Raising a lower bound with T1 and T2 operators, a few at a time: 7 electrons in 6 orbitals of the isocyanato radical with its N–C bond stretched to 1.40 Å

The isocyanato radical (CNO, SMILES [N]=C=O), with its N–C bond stretched from 1.20 to 1.40 Å. It lies along z. Bond lengths in Å: C–O 1.16. We keep 7 electrons in 6 localized ROHF/def2-SVP orbitals of the doublet, and freeze the other 14. Filled in the mean field: 1 = σ(N–C), 2 = s(N), 3 = πx(N–C). Half filled: 4 = py(N). Empty: 5 = πx*(N–C–O), 6 = σ*(N–C).

Let a_p and b_p remove an up and a down electron from orbital p, and E_pq = a_p†a_q + b_p†b_q. Then H = Σ h_pq E_pq + ½ Σ (pq|rs) (E_pq E_rs − δ_qr E_ps) is defined by these rounded integrals, with h_pq = h_qp and (pq|rs) = (qp|rs) = (rs|pq). Any others are set to zero. That can drop small repulsion integrals, apart from their mean field, which we add to h. With that and the rounding, this H is only a model of the active space. Energies are in millihartree.
h11 = −4208, h22 = −3962, h33 = −3576, h44 = −3630, h55 = −2631, h66 = −3324, h12 = −297, h16 = −495, h26 = −106, h35 = −471
(11|11) = 759, (11|22) = 461, (11|33) = 541, (11|44) = 530, (11|55) = 504, (11|66) = 698, (22|22) = 735, (22|33) = 549, (22|44) = 585, (22|55) = 373, (22|66) = 549, (33|33) = 552, (33|44) = 518, (33|55) = 428, (33|66) = 563, (44|44) = 594, (44|55) = 395, (44|66) = 567, (55|55) = 516, (55|66) = 497, (66|66) = 718
(12|12) = 16, (13|13) = 58, (14|14) = 48, (15|15) = 32, (16|16) = 167, (23|23) = 80, (24|24) = 93, (25|25) = 34, (26|26) = 54, (34|34) = 25, (35|35) = 110, (36|36) = 33, (45|45) = 9, (46|46) = 32, (56|56) = 38
(11|12) = 25, (11|16) = 5, (11|26) = 77, (11|35) = 3, (22|12) = 2, (22|16) = 134, (22|26) = −58, (22|35) = 156, (33|12) = 27, (33|16) = 79, (33|26) = 26, (33|35) = 91, (44|12) = 30, (44|16) = 108, (44|26) = 20, (44|35) = 100, (55|16) = −48, (55|26) = 40, (55|35) = −44, (66|12) = 22, (66|16) = 62, (66|26) = 51, (66|35) = 49
(12|16) = 30, (12|26) = 20, (12|35) = 16, (13|15) = −18, (13|23) = 33, (13|25) = 25, (13|36) = 13, (13|56) = 41, (14|24) = 36, (14|46) = 23, (15|23) = 7, (15|25) = −3, (15|36) = 23, (15|56) = −22, (16|26) = −11, (16|35) = 105, (23|25) = 50, (23|36) = 21, (23|56) = 15, (24|46) = 24, (25|36) = 8, (25|56) = 15, (26|35) = −19, (34|45) = 11

E₀ is the lowest energy of this finite-basis H for 7 electrons with total spin 1/2. ⟨H⟩ is linear in the moments γ_pq = ⟨E_pq⟩ and Γ(pq|rs) = ⟨E_pq E_rs⟩ − δ_qr γ_ps, the spin-free one- and two-electron reduced density matrices (RDMs). As H is real, we can take the state to be real, with γ_pq = γ_qp and Γ(pq|rs) = Γ(rs|pq) = Γ(qp|sr). Minimizing ⟨H⟩ over all values of the moments that meet a chosen set of necessary conditions is a semidefinite program, and gives a lower bound (the variational 2-RDM method, or bootstrap).

Our operators are the excitations E_pq, the triplet excitations M_pq = √6 b_p†a_q, the singlet pairs S_pq = b_q a_p + b_p a_q, the triplet pairs T_pq = √6 a_q a_p, the hole pairs S† and T†, and c_p = √2 a_p and c†. The square roots only clear fractions. Averaging a state over all directions of its spin leaves γ and Γ unchanged, so we always do so, for trial states too. Then γ and Γ determine the averages of our operators' products, through ⟨a_p†a_q⟩ = γ_pq/2, ⟨a_p†b_r†b_s a_q⟩ = [2Γ(pq|rs) + Γ(ps|rq)]/6 and ⟨a_p†a_r†a_s a_q⟩ = [Γ(pq|rs) − Γ(ps|rq)]/6, and the same with a and b exchanged.

The N-representability conditions that we impose are:
- Sum rules, two for the number of electrons and one for the total spin: Σ γ_pp = 7, Σ_r Γ(pq|rr) = 6γ_pq and Σ Γ(pq|qp) = −12.
- The square O†O has ⟨O†O⟩ ≥ 0 for every real combination O of the operators in a chosen basis, so that their moment matrix ⟨A†B⟩ is positive semidefinite. It has a block for each type of operator, and the constant 1 counts as type E. Complete blocks give the P (S, T), Q (S†, T†) and G (E, M) conditions.

For a cubic operator O, the three-body terms cancel in the anticommutator {O†, O} = O†O + OO†, which we take as its square. So ⟨{O†, O}⟩ ≥ 0 is one more condition on the same moments (Erdahl). Cubic operators in the basis get blocks of their own, with entries ⟨{A†, B}⟩. The blocks Ec and Ma hold the products E_pq c_r (spin 1/2) and M_pq a_r (spin 3/2), and if complete they give the T2 condition. Sc and Ta hold S_pq c_r (spin 1/2) and T_pq a_r (spin 3/2), and give T1. Not all are independent, as S_pq c_r + S_qr c_p + S_rp c_q = 0.

This H is small enough to diagonalize, so we do that first. To make a trial state, we take the main kets of the exact lowest state, and optimize and round their amplitudes. This trial state, which we don't normalize, gives an upper bound. In its kets, pq creates the singlet pair a_p†b_q† + a_q†b_p†, pp creates a_p†b_p†, and a lone p creates a_p†.
ψ = 500|11 22 33 4⟩ − 60|11 22 55 4⟩ − 44|11 22 35 4⟩ − 35|22 33 66 4⟩ − 26|11 22 34 5⟩ − 22|16 22 35 4⟩ + 13|13 22 56 4⟩ − 12|11 22 66 4⟩ + 12|11 26 35 4⟩ − 12|11 33 66 4⟩ − 11|14 22 33 6⟩ − 10|11 33 55 4⟩ − 9|22 33 55 4⟩ + 8|22 55 66 4⟩ + 7|11 33 46 2⟩ − 6|12 33 66 4⟩ − 5|16 22 55 4⟩ − 4|12 33 55 4⟩ − 3|11 24 33 6⟩ + 3|11 26 55 4⟩ − 3|22 45 66 3⟩ + 2|11 55 66 4⟩ + 2|12 55 66 4⟩ + 2|14 22 55 6⟩ + 2|16 22 33 4⟩ − 2|16 22 34 5⟩ − 2|16 33 55 4⟩ + |11 23 56 4⟩ + |11 26 34 5⟩
Its energy is U ≈ −16134.784, and its correlation energy, counted from its first ket, is 55. The orbitals hold 1.97, 2.00, 1.94, 1.00, 0.06 and 0.03 electrons. By the gap we mean U minus the lower bound, and by a gain or loss a rise or fall of the lower bound. We also use E₀ to judge our progress and decide when to stop.

We start with every linear and quadratic operator in the basis. The bound is then −16143.45.

At each step we look for single operators or small groups that would rule out the current minimizer, and shortlist them, mainly by cheap estimates that use ψ. We try each candidate by solving again, and keep the one that raises the bound most per operator. Those that we show or work through are picked afterwards: the winner, and a sample that favours large gains and violations. Choices are made before rounding, and ties or very near ties are broken arbitrarily. Gains, losses and computed bounds follow from the rounded gaps, so a very small gain or loss shows as zero. Moments, matrix entries, weights and other diagnostics are each rounded from unrounded values, so they can disagree in the last digits, or show as zero when small. Numbers are computed in floating point unless they are called proved. Proved bounds are rounded outwards, and the windows between them come from the printed numbers, as do percentages. By the minimizer we mean the optimal moments, taken near their analytic centre if they aren't unique.

The dual solution is a certificate: it writes ⟨H⟩ as the bound plus nonnegative terms, such as weighted squares. A term's slack is its value in ψ, so the slacks add up to the gap and show where the bound, or ψ, falls short. In a tight certificate, an operator's square can therefore have a large weight only if the operator nearly annihilates ψ. A certificate's split into squares isn't unique, so squares that we quote in different places can come from different splits.

Step 1. The gap is 8.67. We try 30 candidates, and show 4.
Terms with most slack, taking at most one from each block: the square of M16 + 0.99 M66 + 0.66 M35 + 0.61 M11 + … with weight 42 has 1.2; the square of E16 + 0.58 E35 − 0.34 E55 + 0.78 + … with weight 324 has 0.8.
The off-diagonal moments that lower the minimizer's energy most, relative to ψ, are Γ(22|35) = −0.233 (−0.209 in ψ; coefficient 312 in ⟨H⟩, counting every term with this moment), Γ(16|35) = −0.226 (−0.210 in ψ; coefficient 210 in ⟨H⟩) and Γ(16|16) = −0.153 (−0.138 in ψ; coefficient 167 in ⟨H⟩).
Gains from some candidates: E41c1, E41c6 and E46c1 → 0.19; E41c6, E46c1 and E46c6 → 0.18; M31a6 → 0.11; T12a6 and T23a5 → 0.49.
A larger group can help where its members can't. So when progress is slow, we may also add many of a block's operators at once, and repeatedly drop those that the certificate needs least. Of the groups along the way that are small enough for one step (never over 14) and keep over 15% of the gain that the pruning starts with, we take the one that gains most per operator. Blocks that are hardly violated or lack fewer than four operators are left out. A dash means that the operators added gain too little to be worth pruning, or that pruning left no such group. In blocks Ec, Ma and Sc the pruning starts from only 64 of the missing operators.
block | lowest eigenvalue if complete | missing operators | gain from all | group left by pruning | its gain | per operator
Ec | −0.040 | 216 | 7.16 | E41c6, E42c1, E43c1, E43c6, E45c1, E46c1 | 0.26 | 0.043
Ma | −0.026 | 90 | 4.33 | M11a2, M53a6, M61a6 | 0.75 | 0.25
Sc | −0.060 | 90 | 6.07 | S11c6, S15c6, S22c6, S26c1 | 0.83 | 0.21
Ta | −0.014 | 20 | 0.98 | T12a6, T23a5 | 0.49 | 0.25
We keep M11a2, M53a6 and M61a6.
Along the way we also measured S11c6, S22c6 and S26c1 together, which would have gained 0.76. That is more per operator than our choice, but we passed them over for gaining too little in all.

If a square averages to −v at the minimizer, forcing it up to zero should raise the bound by about kv²/2, where k is its stiffness. A new operator often gains more than that, since it allows other squares too. One extra solve gives the stiffness of every square: 1/k = gᵀ(∇²Φ)⁻¹g, where g is the gradient of that average with respect to the independent moments, and Φ = −μ Σ log det is the interior-point solver's barrier, summed over the blocks and scalar inequalities, at the central path's point with μ = gap/200.

Step 2. The gap is 7.92. We try 30 candidates, and show 8.
Slack in each block or other part of the certificate, leaving out any that rounds to zero: E 2.8, M 1.9, S 0.5, S† 1.7, T 0.3, T† 0.3, Ma 0.4.
(a) The minimizer has Γ(55|66) = 0.026 (0.017 in ψ) and Γ(56|56) = 0.015 (0.009 in ψ; coefficient 38 in ⟨H⟩). For A = M63a5 and B = M53a6,
⟨{A†, A}⟩ = 3γ66 + Γ(33|55) − 2Γ(33|66) − Γ(35|53) − Γ(36|63) − 2Γ(55|66) − Γ(56|65) = −0.004
⟨{A†, B}⟩ = −3Γ(56|56) = −0.044, ⟨{B†, B}⟩ = 3γ55 − 2Γ(33|55) + Γ(33|66) − Γ(35|53) − Γ(36|63) − 2Γ(55|66) − Γ(56|65) = 0.16
So O = A + 0.3B has ⟨{O†, O}⟩ = −0.016, against 0.011 in ψ.
Adding M63a5 would give the enlarged matrix the lowest eigenvalue −0.015, whose eigenvector's square has stiffness 1700, which suggests a gain of 0.19. It gains 0.34.
(b) The minimizer has Γ(11|33) = 3.81 (3.85 in ψ) and Γ(13|31) = −1.888 (−1.915 in ψ; coefficient 58 in ⟨H⟩). For A = T13a5,
⟨{A†, A}⟩ = 6 − 3γ11 − 3γ33 − 3γ55 + Γ(11|33) + Γ(11|55) − Γ(13|31) − Γ(15|51) + Γ(33|55) − Γ(35|53) = −0.0052
So O = A has ⟨{O†, O}⟩ = −0.0052, against 0.011 in ψ.
Adding T13a5 would give eigenvalue −0.0052 and stiffness 1700, so we expect 0.02. It gains 0.04.
Gains from other candidates: E36c1 → 0.01; M11a5 and M31a6 → 0.40; M44a6 → 0.09; S15c6 → 0.04; S34c5 → 0.14; T23a5 → 0.00.
We keep M63a5, which takes two electrons from πx(N–C) and πx*(N–C–O) and puts one into σ*(N–C). Since M63a5 takes an electron from the nearly empty πx*(N–C–O), and its adjoint takes an electron from the nearly empty σ*(N–C), both nearly annihilate ψ, and its square averages to only 0.016 there. The new certificate has M63a5 in the square of M63a5 − 0.48 M61a6 + 0.37 M53a6 + 0.23 M11a2, with weight 37, and its cross terms with M63a5 supply 35 of the coefficient 46 of Γ(15|63) in ⟨H⟩.

Step 3. The gap is 7.58. We try 48 candidates, and show 8.
(a) The minimizer has γ33 = 1.925 (1.944 in ψ) and Γ(13|31) = −1.890 (−1.915 in ψ; coefficient 58 in ⟨H⟩). For A = M31a6 and B = M11a5,
⟨{A†, A}⟩ = 3γ33 − 2Γ(11|33) + Γ(11|66) − Γ(13|31) − Γ(16|61) − 2Γ(33|66) − Γ(36|63) = −0.014
⟨{A†, B}⟩ = −2Γ(13|65) − Γ(15|63) = 0.027, ⟨{B†, B}⟩ = 3γ11 − 3Γ(11|11) − Γ(11|55) − 2Γ(15|51) = 0.06
So O = A − 0.3B has ⟨{O†, O}⟩ = −0.025, against 0.0048 in ψ.
Adding M11a5 and M31a6 would give eigenvalue −0.023 and stiffness 1600, so we expect 0.42. They gain 0.44, and separately they gain 0.00 and 0.15.
(b) The minimizer has γ33 = 1.925 (1.944 in ψ) and Γ(13|31) = −1.890 (−1.915 in ψ; coefficient 58 in ⟨H⟩). For A = M31a6,
⟨{A†, A}⟩ = 3γ33 − 2Γ(11|33) + Γ(11|66) − Γ(13|31) − Γ(16|61) − 2Γ(33|66) − Γ(36|63) = −0.014
So O = A has ⟨{O†, O}⟩ = −0.014, against 0.010 in ψ.
Adding M31a6 would give eigenvalue −0.014 and stiffness 1500, so we expect 0.15. It gains 0.15.
(c) The minimizer has γ44 = 1.014 (1.000 in ψ) and Γ(34|45) = −0.10 (−0.03 in ψ; coefficient 22 in ⟨H⟩). For A = S45c1, B = S34c6 and C = S34c1,
⟨{A†, A}⟩ = 4 − 2γ11 − 2γ44 − 2γ55 + Γ(11|44) + Γ(11|55) + 2Γ(44|55) + 2Γ(45|54) = 0.122
⟨{A†, B}⟩ = Γ(16|53) = 0.042, ⟨{B†, B}⟩ = 4 − 2γ33 − 2γ44 − 2γ66 + 2Γ(33|44) + Γ(33|66) + 2Γ(34|43) + Γ(44|66) = 0.038
⟨{A†, C}⟩ = −2γ35 + Γ(11|35) + 2Γ(34|45) + 2Γ(35|44) = −0.427, ⟨{B†, C}⟩ = −2γ16 + Γ(16|33) + Γ(16|44) = 0.026, ⟨{C†, C}⟩ = 4 − 2γ11 − 2γ33 − 2γ44 + Γ(11|33) + Γ(11|44) + 2Γ(33|44) + 2Γ(34|43) = 1.89
So O = A − 0.9B + 0.2C has ⟨{O†, O}⟩ = −0.027, against 0.031 in ψ.
Adding S34c1, S34c6 and S45c1 would give eigenvalue −0.016 and stiffness 1300, so we expect 0.17. They gain 0.22, though none of them helps alone.
Gains from other candidates: E36c1 → 0.09; E43c1, E43c6 and E45c1 → 0.07; M32a3 → 0.12; M44a6 → 0.14; S14c6 and S34c5 → 0.26.
We keep M11a5 and M31a6. The new certificate has M11a5 in the square of M31a6 − 0.4 M11a5, with weight 31, and its cross terms with M11a5 supply 49 of the coefficient 82 of Γ(13|65) in ⟨H⟩.

Step 4. The gap is 7.14. We try 48 candidates, and show 13.
(a) The minimizer has γ33 = 1.924 (1.944 in ψ) and Γ(13|31) = −1.891 (−1.915 in ψ; coefficient 58 in ⟨H⟩). For A = M31a6, B = M11a5 and C = M13a6,
⟨{A†, A}⟩ = 3γ33 − 2Γ(11|33) + Γ(11|66) − Γ(13|31) − Γ(16|61) − 2Γ(33|66) − Γ(36|63) = 0.0090
⟨{A†, B}⟩ = −2Γ(13|65) − Γ(15|63) = 0.0227, ⟨{B†, B}⟩ = 3γ11 − 3Γ(11|11) − Γ(11|55) − 2Γ(15|51) = 0.0572
⟨{A†, C}⟩ = −3Γ(13|13) = −0.0233, ⟨{B†, C}⟩ = Γ(13|56) − Γ(16|53) = −0.080, ⟨{C†, C}⟩ = 3γ11 − 2Γ(11|33) − 2Γ(11|66) − Γ(13|31) − Γ(16|61) + Γ(33|66) − Γ(36|63) = 0.20
So O = A − 0.5B − 0.1C has ⟨{O†, O}⟩ = −0.00074, against 0.0060 in ψ.
Adding M13a6 would give eigenvalue −0.00068 and stiffness 15000, so we expect less than 0.01. It gains 0.02.
(b) The minimizer has Γ(66|66) = 0.016 (0.013 in ψ) and γ33 = 1.924 (1.944 in ψ). For A = M61a6, B = M11a2, C = M31a3 and D = M53a6,
⟨{A†, A}⟩ = 3γ66 − Γ(11|66) − 2Γ(16|61) − 3Γ(66|66) = 0.0167
⟨{A†, B}⟩ = −Γ(12|66) − 2Γ(16|62) = 0.0178, ⟨{B†, B}⟩ = 3γ11 − 3Γ(11|11) − Γ(11|22) − 2Γ(12|21) = 0.038
⟨{A†, C}⟩ = −Γ(33|66) − 2Γ(36|63) = 0.0207, ⟨{B†, C}⟩ = −Γ(12|33) − 2Γ(13|32) = 0.0017, ⟨{C†, C}⟩ = 3γ33 − Γ(11|33) − 2Γ(13|31) − 3Γ(33|33) = 0.039
⟨{A†, D}⟩ = −2Γ(13|56) − Γ(16|53) = 0.036, ⟨{B†, D}⟩ = 0, ⟨{C†, D}⟩ = Γ(13|56) + 2Γ(16|53) = 0.045, ⟨{D†, D}⟩ = 3γ55 − 2Γ(33|55) + Γ(33|66) − Γ(35|53) − Γ(36|63) − 2Γ(55|66) − Γ(56|65) = 0.15
So O = A − 0.4B − 0.3C − 0.1D has ⟨{O†, O}⟩ = −0.0030, against 0.0092 in ψ.
Adding M31a3 would give eigenvalue −0.0029 and stiffness 10000, so we expect 0.04. It gains 0.18.
Gains from other candidates: E41c6, E42c1 and E46c1 → 0.21; M11a6 and M55a6 → 0.16; M21a3 → 0.01; M21a6 → 0.02; M33a5 → 0.02; M33a5 and M43a4 → 0.12; M44a6 → 0.06; M52a5 → 0.03; S34c5 → 0.12; T12a6, T13a5 and T23a5 → 0.20; T12a6 and T23a5 → 0.18.
We keep M31a3, which takes two electrons from σ(N–C) and πx(N–C) and puts one into πx(N–C).

Step 5. The gap is 6.96. We try 49 candidates, and show 5.
Gains from some candidates: E41c6, E42c1 and E46c1 → 0.24; M21a5 → 0.04; M55a6 → 0.10; S34c5 → 0.12; T12a6 and T23a5 → 0.13.
We again add many operators at once and prune them. In blocks Ec, Ma and Sc the pruning starts from only 64 of the missing operators.
block | lowest eigenvalue if complete | missing operators | gain from all | group left by pruning | its gain | per operator
Ec | −0.048 | 216 | 5.45 | E41c1, E41c6, E42c1, E43c5, E46c1 | 0.48 | 0.10
Ma | −0.029 | 83 | 2.62 | M11a3, M31a2, M44a5, M51a6, M53a5, M61a5 | 0.49 | 0.082
Sc | −0.054 | 90 | 4.53 | S11c4, S14c6, S24c1, S33c4, S34c5, S45c3, S46c1 | 1.27 | 0.18
Ta | −0.0072 | 20 | 0.27 | – | – | –
We keep S11c4, S14c6, S24c1, S33c4, S34c5, S45c3 and S46c1.

Step 6. The gap is 5.69. We try 32 candidates, and show 10.
Slack by part: E 1.9, M 1.1, S 0.5, S† 0.8, T† 0.3, Ma 0.6, Sc 0.5.
Terms with most slack: the square of E16 − 0.59 E11 + 0.57 E35 + 1.54 + … with weight 291 has 0.7; the square of M16 + 0.58 M26 + 0.47 M35 − 0.21 M21 + … with weight 85 has 0.6; the square of S14c6 + S34c5 − 0.89 S46c1 − 0.61 S45c3 + … with weight 16 has 0.5.
Off the diagonal, the energy is lowered most by Γ(22|35) = −0.223 (−0.209 in ψ; coefficient 312 in ⟨H⟩), Γ(16|35) = −0.223 (−0.210 in ψ; coefficient 210 in ⟨H⟩) and Γ(33|35) = −0.132 (−0.122 in ψ; coefficient 182 in ⟨H⟩).
The minimizer has γ33 = 1.930 (1.944 in ψ) and Γ(13|31) = −1.900 (−1.915 in ψ; coefficient 58 in ⟨H⟩). For A = M31a6, B = M11a5 and C = M23a6,
⟨{A†, A}⟩ = 3γ33 − 2Γ(11|33) + Γ(11|66) − Γ(13|31) − Γ(16|61) − 2Γ(33|66) − Γ(36|63) = 0.00689
⟨{A†, B}⟩ = −2Γ(13|65) − Γ(15|63) = 0.0198, ⟨{B†, B}⟩ = 3γ11 − 3Γ(11|11) − Γ(11|55) − 2Γ(15|51) = 0.0570
⟨{A†, C}⟩ = −3Γ(13|23) = 0.0104, ⟨{B†, C}⟩ = 0, ⟨{C†, C}⟩ = 3γ22 − 2Γ(22|33) − 2Γ(22|66) − Γ(23|32) − Γ(26|62) + Γ(33|66) − Γ(36|63) = 0.19
So O = A − 0.34B − 0.05C has ⟨{O†, O}⟩ = −0.00055, against 0.0046 in ψ.
Adding M23a6 would give eigenvalue −0.00051 and stiffness 22000, so we expect less than 0.01. It gains 0.02.
Other candidates:
add | lowest eigenvector of the enlarged matrix | eigenvalue −v | eigenvector's square in ψ | k | kv²/2 | gain
M11a3 | 0.9 M31a6 − 0.3 M11a5 + 0.2 M11a3 | −0.00089 | 0.0045 | 13000 | 0.01 | 0.03
M11a6, M55a6 | 0.5 M11a6 − 0.5 M63a5 + 0.4 M61a6 − 0.4 M55a6 + … | −0.0042 | 0.0070 | 4000 | 0.04 | 0.11
M31a2 | 0.9 M31a6 − 0.3 M11a5 + 0.1 M31a2 | −0.0017 | 0.0036 | 15000 | 0.02 | 0.05
M44a6 | 0.9 M61a6 − 0.4 M11a2 + 0.2 M63a5 − 0.04 M44a6 + … | −0.0029 | 0.0072 | 11000 | 0.05 | 0.11
M51a6 | 0.8 M31a6 + 0.4 M51a6 − 0.4 M11a5 | −0.0017 | 0.0053 | 6500 | 0.01 | 0.03
S35c1, S55c1, S66c1 | 0.8 S66c1 − 0.4 S55c1 + 0.3 S35c1 | −0.017 | 0.0071 | 1900 | 0.27 | 0.30
S46c2 | 0.6 S14c6 − 0.5 S46c1 + 0.4 S46c2 + 0.3 S34c5 + … | −0.0055 | 0.010 | 8000 | 0.12 | 0.19
S55c4 | 0.8 S45c3 − 0.5 S34c5 + 0.3 S46c1 + 0.08 S55c4 + … | −0.014 | 0.012 | 840 | 0.08 | 0.22
S66c4 | 0.7 S14c6 − 0.6 S46c1 + 0.4 S34c5 − 0.04 S66c4 + … | −0.0053 | 0.011 | 7100 | 0.10 | 0.18
We keep S55c4, which takes three electrons from py(N) and πx*(N–C–O). The new certificate has S55c4 in the square of S14c6 + 0.98 S34c5 − 0.9 S46c1 − 0.65 S45c3 − 0.05 S55c4 + …, with weight 17, and its cross terms with S55c4 supply 5.8 of the coefficient 22 of Γ(34|45) in ⟨H⟩.

Step 7. The gap is 5.47. We try 32 candidates, and show 8.
The minimizer has γ33 = 1.930 (1.944 in ψ) and Γ(13|31) = −1.900 (−1.915 in ψ; coefficient 58 in ⟨H⟩). For A = M31a6, B = M11a3 and C = M11a5,
⟨{A†, A}⟩ = 3γ33 − 2Γ(11|33) + Γ(11|66) − Γ(13|31) − Γ(16|61) − 2Γ(33|66) − Γ(36|63) = 0.0072
⟨{A†, B}⟩ = −3Γ(13|63) = −0.0068, ⟨{B†, B}⟩ = 3γ11 − 3Γ(11|11) − Γ(11|33) − 2Γ(13|31) = 0.015
⟨{A†, C}⟩ = −2Γ(13|65) − Γ(15|63) = 0.0202, ⟨{B†, C}⟩ = −Γ(11|35) − 2Γ(13|51) = −0.005, ⟨{C†, C}⟩ = 3γ11 − 3Γ(11|11) − Γ(11|55) − 2Γ(15|51) = 0.056
So O = A + 0.3B − 0.3C has ⟨{O†, O}⟩ = −0.0017, against 0.0057 in ψ.
Adding M11a3 would give eigenvalue −0.0013 and stiffness 10000, so we expect 0.01. It gains 0.03.
Other candidates:
add | eigenvector | −v | in ψ | k | kv²/2 | gain
E51c6 | E51c6 | −0.0010 | 0.012 | 3400 | <0.01 | 0.00
M44a6 | 0.9 M61a6 − 0.4 M11a2 + 0.1 M63a5 − 0.04 M44a6 + … | −0.0042 | 0.0073 | 11000 | 0.10 | 0.19
M55a6 | 0.7 M63a5 + 0.5 M53a6 − 0.4 M61a6 + 0.3 M55a6 + … | −0.0029 | 0.0084 | 3500 | 0.01 | 0.05
S35c1, S55c1, S66c1 | 0.8 S66c1 − 0.4 S55c1 + 0.3 S35c1 | −0.019 | 0.0073 | 2000 | 0.36 | 0.32
S46c2 | 0.6 S14c6 − 0.5 S46c1 + 0.4 S46c2 + 0.3 S34c5 + … | −0.0058 | 0.0086 | 7900 | 0.13 | 0.20
S55c1, S66c1 | S66c1 − 0.3 S55c1 | −0.011 | 0.0047 | 1700 | 0.10 | 0.11
S66c4 | 0.7 S14c6 − 0.6 S46c1 + 0.4 S34c5 − 0.05 S66c4 + … | −0.0069 | 0.012 | 5700 | 0.14 | 0.24
We keep S66c4, which takes three electrons from py(N) and σ*(N–C). The new certificate has S66c4 in the square of S14c6 + 0.97 S34c5 − 0.9 S46c1 − 0.05 S66c4 + …, with weight 18, and its cross terms with S66c4 supply 7.3 of the coefficient 46 of Γ(14|46) in ⟨H⟩.

Step 8. The gap is 5.23. We try 48 candidates, and show 7.
add | eigenvector | −v | in ψ | k | kv²/2 | gain
E11c5, E15c1, E51c6 | 0.7 E51c6 − 0.6 E15c1 − 0.3 E11c5 | −0.0057 | 0.0086 | 3600 | 0.06 | 0.06
M11a6, M55a6 | 0.6 M11a6 − 0.4 M55a6 − 0.4 M63a5 − 0.4 M53a6 + … | −0.0054 | 0.0078 | 3400 | 0.05 | 0.11
M35a6, M44a6 | 0.9 M61a6 − 0.4 M11a2 + 0.2 M63a5 − 0.1 M31a3 + … | −0.0033 | 0.0074 | 13000 | 0.07 | 0.13
M44a6 | 0.9 M61a6 − 0.4 M11a2 − 0.1 M31a3 − 0.03 M44a6 + … | −0.0021 | 0.0057 | 21000 | 0.05 | 0.10
S15c3, S55c1, S66c1 | 0.8 S66c1 − 0.5 S15c3 − 0.3 S55c1 | −0.015 | 0.0048 | 2800 | 0.32 | 0.35
S33c6, S35c1, S55c1, S66c1 | 0.7 S66c1 + 0.6 S35c1 − 0.5 S55c1 − 0.2 S33c6 | −0.022 | 0.0064 | 2000 | 0.48 | 0.47
S35c1, S55c1, S66c1 | 0.8 S66c1 − 0.4 S55c1 + 0.3 S35c1 | −0.018 | 0.0075 | 2100 | 0.34 | 0.31
We keep S33c6, S35c1, S55c1 and S66c1. Since S33c6 takes an electron from the nearly empty σ*(N–C), and its adjoint puts an electron into the nearly full πx(N–C), both nearly annihilate ψ, and its square averages to only 0.16 there. The new certificate has S33c6 in the square of S66c1 + 0.67 S35c1 − 0.6 S55c1 − 0.29 S33c6, with weight 20.

Step 9. The gap is 4.76. We try 48 candidates, and show 6.
add | eigenvector | −v | in ψ | k | kv²/2 | gain
E23c6, E32c6, E36c1 | 0.8 E36c1 + 0.6 E32c6 − 0.1 E23c6 | −0.0068 | 0.0061 | 4100 | 0.09 | 0.11
M12a5, M31a2, M65a6 | 0.9 M31a6 − 0.3 M65a6 − 0.2 M11a5 − 0.1 M12a5 + … | −0.0034 | 0.0034 | 6300 | 0.04 | 0.06
M44a6 | 0.9 M61a6 − 0.3 M11a2 − 0.1 M31a3 − 0.03 M44a6 + … | −0.0022 | 0.0054 | 21000 | 0.05 | 0.10
S16c3, S22c5, S33c5 | 0.9 S33c5 − 0.3 S16c3 − 0.2 S22c5 | −0.014 | 0.0032 | 350 | 0.03 | 0.04
S35c6 | 0.7 S66c1 − 0.5 S55c1 + 0.4 S35c1 + 0.2 S35c6 + … | −0.00056 | 0.0049 | 18000 | <0.01 | 0.01
S46c2 | 0.6 S14c6 − 0.6 S46c1 + 0.3 S34c5 + 0.3 S46c2 + … | −0.0034 | 0.0058 | 13000 | 0.08 | 0.13
We keep S46c2, which takes three electrons from s(N), py(N) and σ*(N–C).

Step 10. The gap is 4.63. We try 48 candidates, and show 6.
Gains from some candidates: E23c6, E32c6 and E36c1 → 0.10; M44a6 → 0.11; S22c1 → 0.06; S22c6 and S35c6 → 0.06; S26c4 → 0.03; S44c1 → 0.09.
We again add many operators at once and prune them. In blocks Ec, Ma and Sc the pruning starts from only 64 of the missing operators.
block | lowest eigenvalue if complete | missing operators | gain from all | group left by pruning | its gain | per operator
Ec | −0.020 | 216 | 3.17 | E11c1, E11c2, E16c1, E16c2, E22c6, E31c5, E33c6, E35c1, E35c2, E44c6, E53c2, E66c1 | 0.14 | 0.012
Ma | −0.012 | 83 | 1.04 | M12a5, M13a6, M15a6, M21a5, M22a5, M31a2, M44a6, M51a6, M61a5, M65a6 | 0.36 | 0.036
Sc | −0.020 | 76 | 2.20 | S11c2, S11c6, S12c6, S13c5, S22c1, S22c6, S25c3, S26c1, S33c1, S44c1, S66c2 | 0.80 | 0.073
Ta | −0.0044 | 20 | 0.03 | – | – | –
We keep M44a6, which takes two electrons from py(N) and σ*(N–C) and puts one into py(N).

Step 11. The gap is 4.52. We try 51 candidates, and show 9.
add | eigenvector | −v | in ψ | k | kv²/2 | gain
E23c6, E32c6, E36c1 | 0.8 E36c1 + 0.5 E32c6 − 0.1 E23c6 | −0.0064 | 0.0060 | 3900 | 0.08 | 0.08
E32c6, E36c1 | 0.9 E36c1 + 0.5 E32c6 | −0.0047 | 0.0063 | 3600 | 0.04 | 0.04
M11a4, M12a4, M21a4, M22a4 | 0.7 M22a4 + 0.5 M12a4 + 0.4 M21a4 + 0.2 M11a4 | −0.0066 | 0.0058 | 2600 | 0.06 | 0.04
M31a2, M51a6, M52a6 | 0.9 M31a6 − 0.2 M51a6 − 0.2 M11a5 + 0.2 M31a2 + … | −0.0032 | 0.0039 | 4300 | 0.02 | 0.05
S11c2, S22c1, S44c1, S66c2 | 0.9 S66c1 + 0.3 S66c2 + 0.2 S44c1 − 0.2 S55c1 + … | −0.015 | 0.0014 | 1600 | 0.18 | 0.33
S11c6, S16c2 | 0.9 S11c6 + 0.4 S16c2 − 0.2 S33c6 + 0.08 S35c1 + … | −0.0038 | 0.0066 | 2000 | 0.01 | 0.02
S16c3, S22c5, S33c5 | 0.9 S33c5 − 0.3 S16c3 − 0.2 S22c5 | −0.0092 | 0.0033 | 340 | 0.01 | 0.02
S22c1 | S66c1 − 0.2 S55c1 + 0.08 S35c1 + 0.03 S22c1 + … | −0.0036 | 0.0020 | 5800 | 0.04 | 0.07
S44c1 | 0.8 S66c1 − 0.4 S55c1 + 0.3 S35c1 + 0.3 S44c1 + … | −0.0078 | 0.0040 | 740 | 0.02 | 0.07
We keep S11c2, S22c1, S44c1 and S66c2. The new certificate has S22c1 in the square of S66c1 − 0.24 S55c1 + 0.23 S66c2 + 0.03 S22c1 + …, with weight 44, and its cross terms with S22c1 supply 10 of the coefficient 54 of Γ(26|26) in ⟨H⟩.

At steps 2 and 6 we also tried adding many operators at once and pruning them, but got no better small group. With 26 operators added, the bound is −16138.97 and the gap is 4.19. We stop here to keep the program small.

To judge what completing one block would gain, we can add up kv²/2 over the negative eigenvectors that it would have at the last minimizer:
block | lowest eigenvalue | Σ kv²/2 | gain
Ec | −0.021 | 6.7 | 2.73
Ma | −0.013 | 1.4 | 0.88
Sc | −0.022 | 1.6 | 1.78
Ta | −0.0018 | <0.01 | 0.01
Completing every cubic block would leave a gap of 1.424.

The sum-of-squares certificate for the conditions that we chose, rounded to rational numbers and verified in exact arithmetic, proves E₀ ≥ −16138.98. These are some of its main squares:
weight | operator | slack
462 | E16 + 0.28 E35 − 0.25 E55 + 0.44 + … | 0.54
120 | E35 − 0.32 E55 − 0.3 E11 + 0.96 + … | 0.31
83 | M61a6 − 0.34 M11a2 − 0.16 M53a6 − 0.11 M31a3 + … | 0.43
47 | S66c1 − 0.29 S55c1 + 0.23 S66c2 + 0.2 S35c1 + … | 0.07
19 | S14c6 + 0.99 S34c5 − 0.88 S46c1 − 0.72 S45c3 + … | 0.26
5.8 | S35c1 − 0.56 S55c1 − 0.48 S33c6 − 0.08 S66c2 + … | 0.11

With the trial state, we have proved −16138.98 ≤ E₀ ≤ −16134.78, a window of 4.20, or 7.6% of ψ's correlation energy. Our earlier diagonalization gave E₀ ≈ −16134.95, so the lower bound is off by 4.03 and the upper by 0.17.